Ground-state bootstrap of two planar rotors with nematic coupling

The angles φⱼ have period 2π, and nⱼ = −i ∂/∂φⱼ has no cut-off. H = n₁² + n₂² + V, with
  V = −2 cos φ₁ − 2 cos φ₂ + cos(φ₁ − φ₂) − 2 cos(2φ₁ − 2φ₂).
Bound the ground energy E₀ on both sides.

Bounds, including derived ones, are rounded outwards (lower ones down, upper ones up). Gaps and growth factors come from the printed numbers.

The ground state is invariant under (φ₁, φ₂) → (−φ₁, −φ₂) and (φ₁, φ₂) → (φ₂, φ₁). For an angle θ, write i[H, θ] = 2κm with [θ, m] = i, and V′ = i[m, V]. The stationarity of m sin tθ is the recursion 2κt⟨m cos tθ m⟩ = ⟨V′ sin tθ⟩ − ½κt³⟨cos tθ⟩. For instance, at t = 1:
  θ = 2φ₁ − 2φ₂: κ = 8, m = 0.25n₁ − 0.25n₂, V′ = 0.5 sin φ₁ − 0.5 sin φ₂ − 0.5 sin(φ₁ − φ₂) + 2 sin(2φ₁ − 2φ₂)
    ⟨m cos θ m⟩ = (4 − ⟨cos(φ₁ − φ₂)⟩ + ⟨cos(2φ₁ − φ₂)⟩ + ⟨cos(φ₁ − 2φ₂)⟩ − 16⟨cos(2φ₁ − 2φ₂)⟩ − ⟨cos(3φ₁ − 2φ₂)⟩ − ⟨cos(2φ₁ − 3φ₂)⟩ + ⟨cos(3φ₁ − 3φ₂)⟩ − 4⟨cos(4φ₁ − 4φ₂)⟩)/64
  θ = φ₁: κ = 1, m = n₁, V′ = 2 sin φ₁ − sin(φ₁ − φ₂) + 4 sin(2φ₁ − 2φ₂)
    ⟨m cos θ m⟩ = 0.5 − 0.25⟨cos φ₁⟩ − 0.25⟨cos φ₂⟩ − 0.5⟨cos 2φ₁⟩ + 0.25⟨cos(2φ₁ − φ₂)⟩ + ⟨cos(φ₁ − 2φ₂)⟩ − ⟨cos(3φ₁ − 2φ₂)⟩
  θ = φ₁ − φ₂: κ = 2, m = 0.5n₁ − 0.5n₂, V′ = sin φ₁ − sin φ₂ − sin(φ₁ − φ₂) + 4 sin(2φ₁ − 2φ₂)
    ⟨m cos θ m⟩ = −0.125 + 0.125⟨cos φ₁⟩ + 0.125⟨cos φ₂⟩ + 0.25⟨cos(φ₁ − φ₂)⟩ − 0.125⟨cos(2φ₁ − φ₂)⟩ − 0.125⟨cos(φ₁ − 2φ₂)⟩ + 0.125⟨cos(2φ₁ − 2φ₂)⟩ − 0.5⟨cos(3φ₁ − 3φ₂)⟩

For a real periodic F, H is the local energy ε = (H exp F)/exp F plus a positive form in the operators ∂ⱼ − ∂ⱼF. Take
  F = 0.66 cos φ₁ + 0.66 cos φ₂ − 0.04 cos(φ₁ − φ₂) + 0.17 cos(2φ₁ − 2φ₂)
  ∂₁F = −0.66 sin φ₁ + 0.04 sin(φ₁ − φ₂) − 0.34 sin(2φ₁ − 2φ₂)
  ∂₂F = −0.66 sin φ₂ − 0.04 sin(φ₁ − φ₂) + 0.34 sin(2φ₁ − 2φ₂)
  ε = −0.5528 − 1.3136 cos φ₁ − 1.3136 cos φ₂ + 0.2178 cos 2φ₁ + 0.9472 cos(φ₁ − φ₂) + 0.2178 cos 2φ₂ − 0.2508 cos(2φ₁ − φ₂) − 0.2508 cos(φ₁ − 2φ₂) − 0.6384 cos(2φ₁ − 2φ₂) + 0.2244 cos(3φ₁ − 2φ₂) + 0.2244 cos(2φ₁ − 3φ₂) − 0.0272 cos(3φ₁ − 3φ₂) + 0.1156 cos(4φ₁ − 4φ₂)
A sum of squares proves ε ≥ −2.52, so E₀ ≥ −2.52. With more harmonics,
  F = 0.82 cos φ₁ + 0.82 cos φ₂ − 0.2 cos(φ₁ − φ₂) + 0.06 cos(2φ₁ − φ₂) + 0.06 cos(φ₁ − 2φ₂) + 0.14 cos(2φ₁ − 2φ₂)
  ε = −0.8088 − 1.0304 cos φ₁ − 1.0304 cos φ₂ + 0.287 cos 2φ₁ − 0.0144 cos(φ₁ + φ₂) + 0.5152 cos(φ₁ − φ₂) + 0.287 cos 2φ₂ − 0.0936 cos(2φ₁ − φ₂) − 0.0936 cos(φ₁ − 2φ₂) + 0.0984 cos(3φ₁ − φ₂) − 0.7416 cos(2φ₁ − 2φ₂) + 0.0984 cos(φ₁ − 3φ₂) + 0.1936 cos(3φ₁ − 2φ₂) + 0.1936 cos(2φ₁ − 3φ₂) + 0.009 cos(4φ₁ − 2φ₂) − 0.0976 cos(3φ₁ − 3φ₂) + 0.009 cos(2φ₁ − 4φ₂) + 0.0504 cos(4φ₁ − 3φ₂) + 0.0504 cos(3φ₁ − 4φ₂) + 0.0784 cos(4φ₁ − 4φ₂)
Now ε ≥ −2.33, so E₀ ≥ −2.33.

At level L, an operator O combines products of up to L of V's exponentials, and of up to L − 1 with one nⱼ. Every state has ⟨O†O⟩ ≥ 0, and the ground state is stationary and has ⟨O†[H, O]⟩ ≥ 0 too. The least and greatest ⟨H⟩ that they allow bound E₀, by exactly checked semidefinite duals. The gap is from the lower bound to the best trial energy, relative to the energy gained from V, −E₀ ≈ 1.95.

L | operators | lower, from ⟨O†O⟩ alone | lower | upper | gap | seconds
1 | 11 | −2.29 | −2.12 | none | 0.087 | 0.1
2 | 45 | −1.962 | −1.9537 | −0.72 | 0.0019 | 0.4
3 | 109 | −1.9512 | −1.9499186 | −1.09 | 5.2×10⁻⁶ | 4

Trial states give E₀ ≤ −1.81 (a product state) and E₀ ≤ −1.9499085 (all |nⱼ| ≤ 15). With constraints left out at level 2:

restriction | lower | distance from the best trial energy grows by
no exponential multiplies an nⱼ | −1.980 | ×7.9
⟨O†[H, O]⟩ ≥ 0 only at level 1, stationarity kept | −1.9597 | ×2.6
no product of two exponentials | −1.976 | ×6.9
no new operator uses 2φ₁ − 2φ₂ | −1.976 | ×6.9
no new operator uses φ₁ − φ₂ | −1.9550 | ×1.3

The constraints bound other means too. The last two columns are uncertified.

mean of | certified at level 2, with ⟨H⟩ ≤ the trial energy | an optimum of ⟨O†O⟩ ≥ 0 at level 1 | product state
cos(2φ₁ − 2φ₂) | [0.262, 0.276] | 0.40 | 0.15
cos(φ₁ − φ₂) | [0.531, 0.585] | 0.53 | 0.58
cos φ₁ | [0.716, 0.744] | 0.71 | 0.76
n₁² | [0.458, 0.493] | 0.41 | 0.47
n₁n₂ | [−0.084, −0.066] | −0.076 | 0 within 10⁻⁴

The mean of cos(φ₁ − φ₂) is provably positive, so that term is frustrated. O = −sin φ₁ + sin φ₂ + 0.4 sin(φ₁ − φ₂) + 0.1 sin(2φ₁ − 2φ₂) has zero mean, ⟨O[H, O]⟩ ≤ 0.665 and ⟨O²⟩ ≥ 0.347, so E₁ − E₀ ≤ 1.917 (diagonalization gives 1.456). The harmonic approximation min V + ½Σω, with min V ≈ −5 and ω ≈ 2, 5.66, gives −1.17, which is provably too high.